Ground-state phase diagram of the 3-state Potts model on the two-sublattice honeycomb lattice

The infinite two-sublattice honeycomb lattice consists of the integer points (x, y) with x − y ≡ 1 (type A) or 2 (type B) mod 3, with metric R² = x² + xy + y². Each site has one of 3 colours s, and H = Σ J δ(sᵢ, sⱼ), counting each pair once, with couplings labelled by symmetry class.

class | R² | example | pairs per site
1 | 1 | (1,0) to (0,1), A–B | 3/2
2 | 3 | (1,0) to (0,2), A–A | 3/2
2′ | 3 | (2,0) to (0,1), B–B | 3/2

Bound the ground-state energy per site, E₀, for all real J₁, J₂ and J₂′.

With spatial averages P = ⟨δ(sᵢ, sⱼ)⟩, the energy per site is E = (3/2)J₁P₁ + (3/2)J₂P₂ + (3/2)J₂′P₂′. An inequality that holds in every state of a small cluster can be averaged over all the cluster's symmetry images. That makes it a linear constraint on these moments in any configuration, periodic or not. Below, a, b, c, … are the values on a cluster's sites, in order, and brackets give the classes of their pairs.

On the triangle a (1,0), b (2,0), c (0,1) [ab, ac in class 1; bc in 2′], weights −1, 1, 1 give ⟨Σ N²⟩ = 3 − 4P₁ + 2P₂′ ≥ 1, or L₁ = 1 − 2P₁ + P₂′ ≥ 0. Here N is the total weight of the sites of one colour, and 3 integers with a given sum have the least Σ N² when as equal as possible.
On the triangle a (1,0), b (0,1), c (0,2) [ab, bc in 1; ac in 2], weights 1, −1, 1 give ⟨Σ N²⟩ = 3 − 4P₁ + 2P₂ ≥ 1, or L₂ = 1 − 2P₁ + P₂ ≥ 0.
On the centred triangle a (1,−1), b (1,0), c (2,0), d (0,1) [ab, bc, bd in 1; ac, ad, cd in 2′], unit weights give ⟨Σ N²⟩ = 4 + 6P₁ + 6P₂′ ≥ 4+1+1, or L₃ = −1 + 3P₁ + 3P₂′ ≥ 0.
On the centred triangle a (1,0), b (−1,1), c (0,1), d (0,2) [ac, bc, cd in 1; ab, ad, bd in 2], unit weights give ⟨Σ N²⟩ = 4 + 6P₁ + 6P₂ ≥ 4+1+1, or L₄ = −1 + 3P₁ + 3P₂ ≥ 0.
On the sites of L₃, weights 1, −1, 1, 1 give ⟨Σ N²⟩ = 4 − 6P₁ + 6P₂′ ≥ 1+1, or L₅ = 1 − 3P₁ + 3P₂′ ≥ 0.
On the sites of L₄, weights 1, 1, −1, 1 give ⟨Σ N²⟩ = 4 − 6P₁ + 6P₂ ≥ 1+1, or L₆ = 1 − 3P₁ + 3P₂ ≥ 0.

These, with the obvious P₁ ≥ 0, 1 − P₂ ≥ 0 and 1 − P₂′ ≥ 0, enclose a polytope with 11 vertices. As E is linear, its least value at a vertex bounds E₀ from below.

vertex | k with Lₖ = 0 | P₁ | P₂ | P₂′ | E
I | 1, 2 | 1 | 1 | 1 | (3J₁ + 3J₂ + 3J₂′)/2
II | – | 0 | 1 | 1 | (3J₂ + 3J₂′)/2
III | 1, 2, 5, 6 | 2/3 | 1/3 | 1/3 | (2J₁ + J₂ + J₂′)/2
IV | 3 | 0 | 1 | 1/3 | (3J₂ + J₂′)/2
V | 4 | 0 | 1/3 | 1 | (J₂ + 3J₂′)/2
VI | 1, 5 | 2/3 | 1 | 1/3 | (2J₁ + 3J₂ + J₂′)/2
VII | 2, 6 | 2/3 | 1/3 | 1 | (2J₁ + J₂ + 3J₂′)/2
VIII | 3, 5 | 1/3 | 1 | 0 | (J₁ + 3J₂)/2
IX | 4, 6 | 1/3 | 0 | 1 | (J₁ + 3J₂′)/2
X | 3, 4, 5, 6 | 1/3 | 0 | 0 | J₁/2
XI | 3, 4 | 0 | 1/3 | 1/3 | (J₂ + J₂′)/2

Periodic structures realize these:
I: colour 1 everywhere.
II: colour 1 on type A and colour 2 on type B.
III: colour 1 where x − y ≡ 1, 2 mod 6; otherwise colour 2 (4-site cell).
IV: colour 1 where x − y ≡ 2 mod 6; colour 2 for 5; otherwise colour 3 (4-site cell).
V: colour 1 where x − y ≡ 1 mod 6; colour 2 for 4; otherwise colour 3 (4-site cell).
VI: colour 1 at (0,1); otherwise colour 2, with periods (3,0), (0,3) (6-site √3×√3 cell).
VII: colour 1 at (1,0); otherwise colour 2, with periods (3,0), (0,3) (6-site √3×√3 cell).
VIII: colour 1 at (0,1); colour 2 at (2,0); otherwise colour 3, with periods (3,0), (0,3) (6-site √3×√3 cell).
IX: colour 1 at (1,0); colour 2 at (0,2); otherwise colour 3, with periods (3,0), (0,3) (6-site √3×√3 cell).
X: colour 1 where y ≡ 0 mod 3; colour 2 for 1; otherwise colour 3 (6-site √3×√3 cell).
XI: colour 1 where x − y ≡ 1, 5 mod 9; colour 2 for 4, 8; otherwise colour 3 (6-site cell).

As all 11 are realized, the bound is always exact. A realized vertex is a ground state wherever no adjacent vertex (in brackets) is lower, for example:
V: J₂ ≥ 0 (II), J₁ ≥ J₂ (IX), J₂′ ≤ 0 (XI).
VI: J₁ + 2J₂′ ≥ 0 (I), J₂ ≤ 0 (III), J₁ + J₂′ ≤ 0 (VIII).
VII: J₁ + 2J₂ ≥ 0 (I), J₂′ ≤ 0 (III), J₁ + J₂ ≤ 0 (IX).
VIII: J₂′ ≥ J₁ (IV), J₁ + J₂′ ≥ 0 (VI), J₂ ≤ 0 (X).
IX: J₂ ≥ J₁ (V), J₁ + J₂ ≥ 0 (VII), J₂′ ≤ 0 (X).
X: J₁ + J₂ + J₂′ ≥ 0 (III), J₂ ≥ 0 (VIII), J₂′ ≥ 0 (IX), J₂ + J₂′ ≥ J₁ (XI).
XI: J₂ ≥ 0 (IV), J₂′ ≥ 0 (V), J₁ ≥ J₂ + J₂′ (X).

The last table starts from the box in which each moment has its own range, and admits the Lₖ by cluster size. It counts the region's vertices and those that a structure realizes. The searches whose results were kept took 0.1 s.

inequalities | vertices | realized | relative volume
none | 8 | 2 | 1.93
up to 3 sites | 8 | 2 | 1.29
up to 4 sites | 11 | 11 | 1.00